A lower bound worked in full for HNSe, (4e, 4o)

The model geometry is Cs, with these bond lengths in Å: N–Se 1.71; N–H 1.03. Angle: H–N–Se 108°. H is the Coulomb Hamiltonian of 4 electrons in the 4 natural orbitals of a ¹A′ CASSCF/cc-pVDZ solution, with 19 inner orbitals (14 a′, 5 a″) kept full.

Orbitals (Cs labels; main atomic weights):
1 (a′): on N; N 2s 65%, N 2p 22%
2 (a′): σ(N–Se); N 2p 66%, Se 4p 31%
3 (a′): σ*(N–Se); Se 4p 49%, N 2p 27%
4 (a″): π*(N–Se); N 2p 46%, Se 4p 35%, non-valence 19%

With E_pq = Σ_σ a†_pσ a_qσ, and leaving out the constant energy of the nuclei and inner orbitals, H = Σ h_pq E_pq + ½ Σ (pq|rs)(E_pq E_rs − δ_qr E_ps). The integrals below, rounded to whole millihartrees (mEh), define this finite model, whose lower bounds say nothing about the continuum. Those not related to them by permutation symmetry are zero.
h₁₁ = −2510, h₂₂ = −2106, h₃₃ = −1458, h₄₄ = −1618, h₁₂ = 81, h₁₃ = −186, h₂₃ = 405
(11|11) = 704, (22|22) = 550, (33|33) = 596, (44|44) = 586, (11|22) = 537, (11|33) = 518, (11|44) = 598, (22|33) = 546, (22|44) = 491, (33|44) = 483
(12|12) = 92, (13|13) = 50, (14|14) = 98, (23|23) = 142, (24|24) = 25, (34|34) = 19
(11|12) = 58, (11|13) = 64, (11|23) = −161, (12|13) = −34, (12|22) = −15, (12|23) = −24, (12|33) = −54, (12|44) = 53, (13|22) = 50, (13|23) = −49, (13|33) = 72, (13|44) = 39, (14|24) = 34, (14|34) = 7, (22|23) = −117, (23|33) = −109, (23|44) = −125, (24|34) = −3

Enclose its lowest singlet energy E by a trial state and a certificate short enough to check.

Energy bounds are rounded outwards (lower ones down, upper ones up), and floors on eigenvalues and the certificate's constant are rounded down. Gaps come from the printed energies.

The determinant Φ with occupations |2200⟩ has E₀ = 2h₁₁ + 2h₂₂ + (11|11) + (22|22) + 4(11|22) − 2(12|12) = −6014. These orthogonal functions have its spin:
E₃₂²Φ/2, with coupling to Φ (23|23) = 142, lies −2h₂₂ + 2h₃₃ − (22|22) + (33|33) − 4(11|22) + 4(11|33) + 2(12|12) − 2(13|13) = 1350 above it
E₄₁²Φ/2, with coupling to Φ (14|14) = 98, lies −2h₁₁ + 2h₄₄ − (11|11) + (44|44) − 4(11|22) + 4(22|44) + 2(12|12) − 2(24|24) = 1616 above it
E₄₁E₄₂Φ, with squared norm 2 and coupling to Φ 2(14|24) = 68
E₃₁E₃₂Φ, with squared norm 2 and coupling to Φ 2(13|23) = −98
E₃₁²Φ/2, with coupling to Φ (13|13) = 50
On Φ and these, H − E₀ has the lower triangle [0; 142, 1350; 98, 0, 1616; 68, 0, −276, 2864; −98, −160, 0, 38, 3286; 50, 92, 19, 0, −14, 1932]. The coefficients 1, −0.1, −0.06, −0.03, 0.02, −0.02 give E ≤ −6014 − 26.152/1.0166 ≤ −6039.72. Full CI, which is numerically exact, gives E ≤ −6040.792, so the correlation energy E₀ − E is 26.792 mEh.

On 4 electrons, H is a sum over pairs of K = (h + h′)/3 + v, where h and h′ act on the pair's two electrons and v is their repulsion. A singlet has on average 3 singlet and 3 triplet pairs. Each costs at least K's lowest eigenvalue for its spin (the D condition). The normalized pair 11 has 2×(−2510)/3 + 704 = −969.3, and 12 has (−2510 − 2106)/3 + 537 ± 92. Here are K's blocks, as rounded lower triangles, each with a floor on its eigenvalues that was proved by exact elimination.
Singlet 11, 12, 13, 22, 23, 33, 44: [−969.3; 120.2, −909.7; 2.8, −60.0, −754.7; 92.0, 17.0, −33.9, −854.0; −48.1, −36.0, −76.0, 25.5, −500.0; 50.0, −69.3, 14.1, 142.0, 36.8, −376.0; 98.0, 48.1, 9.9, 25.0, −4.2, 19.0, −492.7] ≥ −1093.1
Singlet 14, 24, 34: [−680.0; 114.0, −725.3; −16.0, 7.0, −523.3] ≥ −819.8
Triplet 12, 13, 23: [−1093.7; 8.0, −854.7; −12.0, 22.0, −784.0] ≥ −1094.5
Triplet 14, 24, 34: [−876.0; 46.0, −775.3; −30.0, 13.0, −561.3] ≥ −897.1
So E ≥ −3×1093.1 − 3×1094.5 = −6562.8, a gap of 1948% of the correlation energy.

Holes give the Q condition. The full shell has the Fock elements F₁₁ = −2510 + 704 + 2×537 − 92 + 2×518 − 50 + 2×598 − 98 = 1260, F₂₂ = −2106 + 550 + 2×537 − 92 + 2×546 − 142 + 2×491 − 25 = 1333, F₃₃ = −1458 + 596 + 2×518 − 50 + 2×546 − 142 + 2×483 − 19 = 2021, F₄₄ = −1618 + 586 + 2×598 − 98 + 2×491 − 25 + 2×483 − 19 = 1970, F₁₂ = 137, F₁₃ = 145 and F₂₃ = −356, and the energy tr(h + F) = −1108. Its 4 holes have −F for h and the same repulsion, and form 3 singlet and 3 triplet pairs.
Singlet 11, 12, 13, 22, 23, 33, 44: [−136.0; 17.4, −235.3; 22.2, −76.3, −525.7; 92.0, −85.8, −33.9, −338.7; −48.1, −22.3, −148.7, 2.4, −430.0; 50.0, −69.3, 33.5, 142.0, 13.7, −751.3; 98.0, 48.1, 9.9, 25.0, −4.2, 19.0, −727.3] ≥ −808.5
Singlet 14, 24, 34: [−380.7; 41.3, −585.0; −2.3, −9.3, −828.3] ≥ −828.7
Triplet 12, 13, 23: [−419.3; −8.3, −625.7; −25.7, −50.7, −714.0] ≥ −739.4
Triplet 14, 24, 34: [−576.7; −26.7, −635.0; −16.3, −3.3, −866.3] ≥ −867.4
So E ≥ −1108 − 3×828.7 − 3×867.4 = −6196.3, a gap of 580%.

Subtracting squares first does better. Let γ_pq = ⟨E_pq⟩ and Γ_pq,rs = Σ_στ ⟨a†_pσ a†_qτ a_sτ a_rσ⟩ = Γ_qp,sr = Γ_rs,pq in a real state, so that ⟨H⟩ = Σ h_pq γ_pq + ½ Σ (pr|qs) Γ_pq,rs. ‖B‖² is ⟨B†B⟩ summed over any spin components, P†_pq = a†_p↑a†_q↓ + a†_q↑a†_p↓ (one term if p = q), T†_pq creates a normalized triplet pair, and σ_pq = a†_p σ a_q with Pauli's matrices.
s₁ = ‖T†₁₃ − 0.67T†₂₃‖² = 4.3467 − 1.5γ₁₁ − 0.67335γ₂₂ − 2.17335γ₃₃ + 2.01γ₁₂ + 0.5Γ₁₃,₁₃ − 0.5Γ₁₃,₃₁ + 0.22445Γ₂₃,₂₃ − 0.22445Γ₂₃,₃₂ − 0.67Γ₁₃,₂₃ + 0.67Γ₁₃,₃₂
s₂ = ‖σ₁₂ − 0.69σ₂₁ − 0.61σ₁₃‖² = 1.4283γ₁₁ + 3γ₂₂ + 1.1163γ₃₃ − 3.66γ₂₃ − 2.9522Γ₁₂,₁₂ − 1.4761Γ₁₂,₂₁ − 0.7442Γ₁₃,₁₃ − 0.3721Γ₁₃,₃₁ + 4.14Γ₁₁,₂₂ − 2.5254Γ₁₁,₂₃ + 2.44Γ₁₂,₁₃ + 1.22Γ₁₂,₃₁
s₃ = ‖P†₁₂ − 0.29P†₂₂ − 0.21P†₁₃ + 0.06P†₄₄‖² = 2.1759 − 1.0441γ₁₁ − 1.0841γ₂₂ − 0.0441γ₃₃ − 0.0036γ₄₄ + 0.58γ₁₂ + 0.42γ₂₃ + Γ₁₂,₁₂ + Γ₁₂,₂₁ + 0.0441Γ₁₃,₁₃ + 0.0441Γ₁₃,₃₁ + 0.04205Γ₂₂,₂₂ + 0.0018Γ₄₄,₄₄ − 0.42Γ₁₂,₁₃ − 0.58Γ₁₂,₂₂ − 0.42Γ₁₂,₃₁ + 0.12Γ₁₂,₄₄ + 0.1218Γ₁₃,₂₂ − 0.0252Γ₁₃,₄₄ − 0.0174Γ₂₂,₄₄
s₄ = ‖P†₁₁ + 0.27P†₁₂ + 0.12P†₄₄‖² = 1.1602 − 1.0729γ₁₁ − 0.0729γ₂₂ − 0.0144γ₄₄ − 0.54γ₁₂ + 0.5Γ₁₁,₁₁ + 0.0729Γ₁₂,₁₂ + 0.0729Γ₁₂,₂₁ + 0.0072Γ₄₄,₄₄ + 0.54Γ₁₁,₁₂ + 0.12Γ₁₁,₄₄ + 0.0648Γ₁₂,₄₄
s₅ = ‖σ₁₃ + 0.62σ₁₂ + 0.02σ₂₁‖² = 0.0012γ₁₁ + 1.1532γ₂₂ + 3γ₃₃ + 3.72γ₂₃ − 0.7696Γ₁₂,₁₂ − 0.3848Γ₁₂,₂₁ − 2Γ₁₃,₁₃ − Γ₁₃,₃₁ − 0.0744Γ₁₁,₂₂ − 0.12Γ₁₁,₂₃ − 2.48Γ₁₂,₁₃ − 1.24Γ₁₂,₃₁
s₆ = ‖σ₄₄ + 0.21σ₃₃‖² = 0.1323γ₃₃ + 3γ₄₄ − 0.1323Γ₃₃,₃₃ − 0.42Γ₃₄,₃₄ − 0.84Γ₃₄,₄₃ − 3Γ₄₄,₄₄
s₇ = ‖E₂₃ − 0.56E₂₁ + 0.12E₃₂‖² = 0.3136γ₁₁ + 0.0144γ₂₂ + γ₃₃ − 1.12γ₁₃ + 0.3136Γ₁₂,₂₁ + 1.0144Γ₂₃,₃₂ − 1.12Γ₁₂,₂₃ − 0.1344Γ₁₃,₂₂ + 0.24Γ₂₂,₃₃
s₈ = ‖P†₁₃ − 0.98P†₂₂ − 0.07P†₁₂ − 0.05P†₄₄‖² = 2.9727 − 1.0049γ₁₁ − 0.9653γ₂₂ − γ₃₃ − 0.0025γ₄₄ − 0.1372γ₁₂ + 0.14γ₂₃ + 0.0049Γ₁₂,₁₂ + 0.0049Γ₁₂,₂₁ + Γ₁₃,₁₃ + Γ₁₃,₃₁ + 0.4802Γ₂₂,₂₂ + 0.00125Γ₄₄,₄₄ − 0.14Γ₁₂,₁₃ + 0.1372Γ₁₂,₂₂ − 0.14Γ₁₂,₃₁ + 0.007Γ₁₂,₄₄ − 1.96Γ₁₃,₂₂ − 0.1Γ₁₃,₄₄ + 0.049Γ₂₂,₄₄
s₉ = ‖σ₃₃ − 0.21σ₄₄‖² = 3γ₃₃ + 0.1323γ₄₄ − 3Γ₃₃,₃₃ + 0.42Γ₃₄,₃₄ + 0.84Γ₃₄,₄₃ − 0.1323Γ₄₄,₄₄
s₁₀ = ‖E₁₃ − 0.85E₂₃ − 0.13E₃₂ + 0.06E₃₁‖² = 0.0036γ₁₁ + 0.0169γ₂₂ + 1.7225γ₃₃ − 0.0156γ₁₂ + 1.0036Γ₁₃,₃₁ + 0.7394Γ₂₃,₃₂ + 0.12Γ₁₁,₃₃ − 0.362Γ₁₂,₃₃ − 1.7156Γ₁₃,₃₂ + 0.221Γ₂₂,₃₃

In ⟨H⟩ − 141.7s₁ − 21s₂ − 105s₃ − 149s₄ − 38.2s₅ − 99.1s₆ − 32s₇ − 32s₈ − 128.9s₉ − 86s₁₀, these coefficients change:
constant: −4.3467×141.7 − 2.1759×105 − 1.1602×149 − 2.9727×32 ≥ −1112.4
γ₁₁: −2510 + 1.5×141.7 − 1.4283×21 + 1.0441×105 + 1.0729×149 − 0.0012×38.2 − 0.3136×32 + 1.0049×32 − 0.0036×86 ≈ −2036.19
γ₂₂: −2106 + 0.67335×141.7 − 3×21 + 1.0841×105 + 0.0729×149 − 1.1532×38.2 − 0.0144×32 + 0.9653×32 − 0.0169×86 ≈ −1963.97
γ₃₃: −1458 + 2.17335×141.7 − 1.1163×21 + 0.0441×105 − 3×38.2 − 0.1323×99.1 − 32 + 32 − 3×128.9 − 1.7225×86 ≈ −1831.39
γ₄₄: −1618 + 0.0036×105 + 0.0144×149 − 3×99.1 + 0.0025×32 − 0.1323×128.9 ≈ −1929.75
γ₁₂: 162 − 2.01×141.7 − 0.58×105 + 0.54×149 + 0.1372×32 + 0.0156×86 ≈ −97.53
γ₁₃: −372 + 1.12×32 = −336.16
γ₂₃: 810 + 3.66×21 − 0.42×105 − 3.72×38.2 − 0.14×32 ≈ 696.18
Γ₁₁,₁₁: 352 − 0.5×149 = 277.5
Γ₁₂,₁₂: 537 + 2.9522×21 − 105 − 0.0729×149 + 0.7696×38.2 − 0.0049×32 ≈ 512.38
Γ₁₂,₂₁: 92 + 1.4761×21 − 105 − 0.0729×149 + 0.3848×38.2 − 0.3136×32 − 0.0049×32 ≈ 11.64
Γ₁₃,₁₃: 518 − 0.5×141.7 + 0.7442×21 − 0.0441×105 + 2×38.2 − 32 ≈ 502.55
Γ₁₃,₃₁: 50 + 0.5×141.7 + 0.3721×21 − 0.0441×105 + 38.2 − 32 − 1.0036×86 ≈ 43.92
Γ₂₂,₂₂: 275 − 0.04205×105 − 0.4802×32 ≈ 255.22
Γ₂₃,₂₃: 546 − 0.22445×141.7 ≈ 514.2
Γ₂₃,₃₂: 142 + 0.22445×141.7 − 1.0144×32 − 0.7394×86 ≈ 77.76
Γ₃₃,₃₃: 298 + 0.1323×99.1 + 3×128.9 ≈ 697.81
Γ₃₄,₃₄: 483 + 0.42×99.1 − 0.42×128.9 ≈ 470.48
Γ₃₄,₄₃: 19 + 0.84×99.1 − 0.84×128.9 ≈ −6.03
Γ₄₄,₄₄: 293 − 0.0018×105 − 0.0072×149 + 3×99.1 − 0.00125×32 + 0.1323×128.9 ≈ 606.05
Γ₁₁,₁₂: 116 − 0.54×149 = 35.54
Γ₁₁,₂₂: 92 − 4.14×21 + 0.0744×38.2 ≈ 7.9
Γ₁₁,₂₃: −68 + 2.5254×21 + 0.12×38.2 ≈ −10.38
Γ₁₁,₃₃: 50 − 0.12×86 = 39.68
Γ₁₁,₄₄: 98 − 0.12×149 = 80.12
Γ₁₂,₁₃: −322 − 2.44×21 + 0.42×105 + 2.48×38.2 + 0.14×32 ≈ −229.92
Γ₁₂,₂₂: −30 + 0.58×105 − 0.1372×32 ≈ 26.51
Γ₁₂,₂₃: −48 + 1.12×32 = −12.16
Γ₁₂,₃₁: −68 − 1.22×21 + 0.42×105 + 1.24×38.2 + 0.14×32 ≈ 2.33
Γ₁₂,₃₃: −98 + 0.362×86 ≈ −66.87
Γ₁₂,₄₄: 68 − 0.12×105 − 0.0648×149 − 0.007×32 ≈ 45.52
Γ₁₃,₂₂: −48 − 0.1218×105 + 0.1344×32 + 1.96×32 ≈ 6.23
Γ₁₃,₂₃: −108 + 0.67×141.7 ≈ −13.06
Γ₁₃,₃₂: −98 − 0.67×141.7 + 1.7156×86 ≈ −45.4
Γ₁₃,₄₄: 14 + 0.0252×105 + 0.1×32 ≈ 19.85
Γ₂₂,₃₃: 142 − 0.24×32 − 0.221×86 ≈ 115.31
Γ₂₂,₄₄: 25 + 0.0174×105 − 0.049×32 ≈ 25.26
Sharing each, unrounded, among its equal moments gives new integrals, and a new K.
Singlet 11, 12, 13, 22, 23, 33, 44: [−802.46; 2.14, −809.37; 11.28, 2.23, −742.72; 7.90, −4.24, 4.41, −798.88; −7.34, −12.11, −45.48, −1.37, −673.17; 39.68, −47.28, 22.59, 115.31, 9.94, 174.69; 80.12, 32.19, 14.03, 25.26, −4.24, 19.00, −74.40] ≥ −814.10
Singlet 14, 24, 34: [−625.98; 70.75, −781.91; −10.03, −11.97, −789.26] ≥ −811.86
Triplet 12, 13, 23: [−832.65; −0.10, −830.57; −0.05, −0.09, −828.68] ≥ −832.66
Triplet 14, 24, 34: [−821.98; 2.75, −831.91; −24.03, −5.97, −777.20] ≥ −832.66
So E ≥ −1112.4 − 3×814.10 − 3×832.66 = −6052.68, a gap of 44%, and with the short trial state −6052.68 ≤ E ≤ −6039.72.

What each square buys, with the weights optimized afresh each time:
square | E ≥ with those up to it | E ≥ with all but it
s₁ | −6444 | −6243
s₂ | −6274 | −6229.3
s₃ | −6220.8 | −6224.0
s₄ | −6147.1 | −6151.1
s₅ | −6104.8 | −6081.6
s₆ | −6089.0 | −6064.9
s₇ | −6077.5 | −6069.4
s₈ | −6070.6 | −6066.3
s₉ | −6063.8 | −6065.3
s₁₀ | −6051.3 | −6063.8

A semidefinite program over all squares of aa, a†a† and a†a (DQG) certifies −6040.992 (a gap of 0.75%, in 0.02 s). Adding T1 and T2′, the sums of two squares of cubic operators whose three-electron terms cancel, gives −6040.793 (exact but for rounding).